Self-gravitating matter in 2D: 24 fermions with 8, 8 and 8 in three internal states

In the 2D continuum, with ħ = G = m = 1, 24 fermions with 8, 8 and 8 in three internal states have H = Σ pᵢ²/2 − Σ 1/rᵢⱼ, with 276 pairs. Bound the lowest energy E at zero total momentum.

Final and intermediate bounds are rounded outwards (lower ones down, upper ones up). Gaps come from the printed bounds.

1. Pairs. Since Σ pᵢ² = Σ (pᵢ − pⱼ)²/24, H is 1/12 of a sum over pairs of −∇² − 12/r, whose lowest even and odd levels are −144 and −16. Ignoring the Pauli principle, E ≥ −23·144 = −3312.
The swaps of internal states sum to at least the total content (column − row) of the Young diagram with rows 8, 8, 8, which is 28 + 20 + 12 = 60. So on average at least 168 pairs are odd in space, and E ≥ −(1/12)(108·144 + 168·16) = −1520.

2. Each particle as a nucleus. Following Lévy-Leblond, H = Σᵢ Σⱼ (pⱼ²/46 − 1/(2rᵢⱼ)) over j ≠ i. For each i the other 23 are independent fermions with levels −23/(8n²), where n = 1/2, 3/2, 5/2, … has 1, 3, 5, … orbitals.
For 24 choices of i they fill the shells as 3, 9, 11, and Σ 1/n² = 3/(1/4) + 9/(9/4) + 11/(25/4) = 17.76.
So E ≥ −(23/8)·(24·17.76) ≥ −1225.5.

3. A determinant. Fill the unit oscillator's orbitals, labelled by right and left circular quanta: (0,0) (1,0) (0,1) (2,0) (1,1) (0,2) (2,1) (1,2) for three internal states. The pair distribution follows from the form factors ⟨a|e^(ik·r)|b⟩, quoted without e^(−x/2), where x = k²/2. Each mode contributes the Laguerre polynomial Lₙ(y) on the diagonal, and the squared modulus (m!/n!)y^(n−m)[Lₘ^(n−m)(y)]² between m < n quanta, with y = x/2.
The diagonal form factors sum to 24 − 21x + 21x²/4 − 3x³/8, whose square is 576 − 1008x + 693x² − 477x³/2 + 693x⁴/16 − 63x⁵/16 + 9x⁶/64.
Exchange removes the sum of all squared moduli, 8 + 11x²/2 − 2x³ + 29x⁴/32 − 5x⁵/32 + x⁶/64 (each of three internal states).
Halving the rest, Σ⟨e^(ik·rᵢⱼ)⟩ = (276 − 504x + 1353x²/4 − 465x³/4 + 1299x⁴/64 − 111x⁵/64 + 3x⁶/64)e^(−x). By Fourier transformation, xʲe^(−x) adds to ⟨rˢ⟩ the Gaussian's value times (−s/2)(1 − s/2)…(j − 1 − s/2).
In Σ⟨1/rᵢⱼ⟩ the powers of x count as 1, 1/2, 3/4, 15/8, … times √(π/2), which gives (276 − 252 + 4059/16 − 6975/32 + 136395/1024 − 104895/2048 + 31185/4096)·√(π/2) ≥ 187.13.
No particle can lose a quantum, so the centre of mass is in its ground state, and the relative motion has the oscillator energy 42 + 23 = 65, half of it kinetic.
The best dilation gives E ≤ −187.13²/130 ≤ −269.3. Jensen's inequality with Σ⟨rᵢⱼ²⟩ = 1560 would have given only −276³/(1560·130) ≤ −103.6.

Result: −1225.5 ≤ E ≤ −269.3. Relative to the trial state's total binding, 269.3, the gaps are 1130% (pairs), 464% (even and odd pairs) and 355% (Lévy-Leblond). As bosons in one Gaussian, the 24 would reach −(276·√(π/2))²/46 ≤ −2601.2, so the Pauli principle costs at least 1375.7.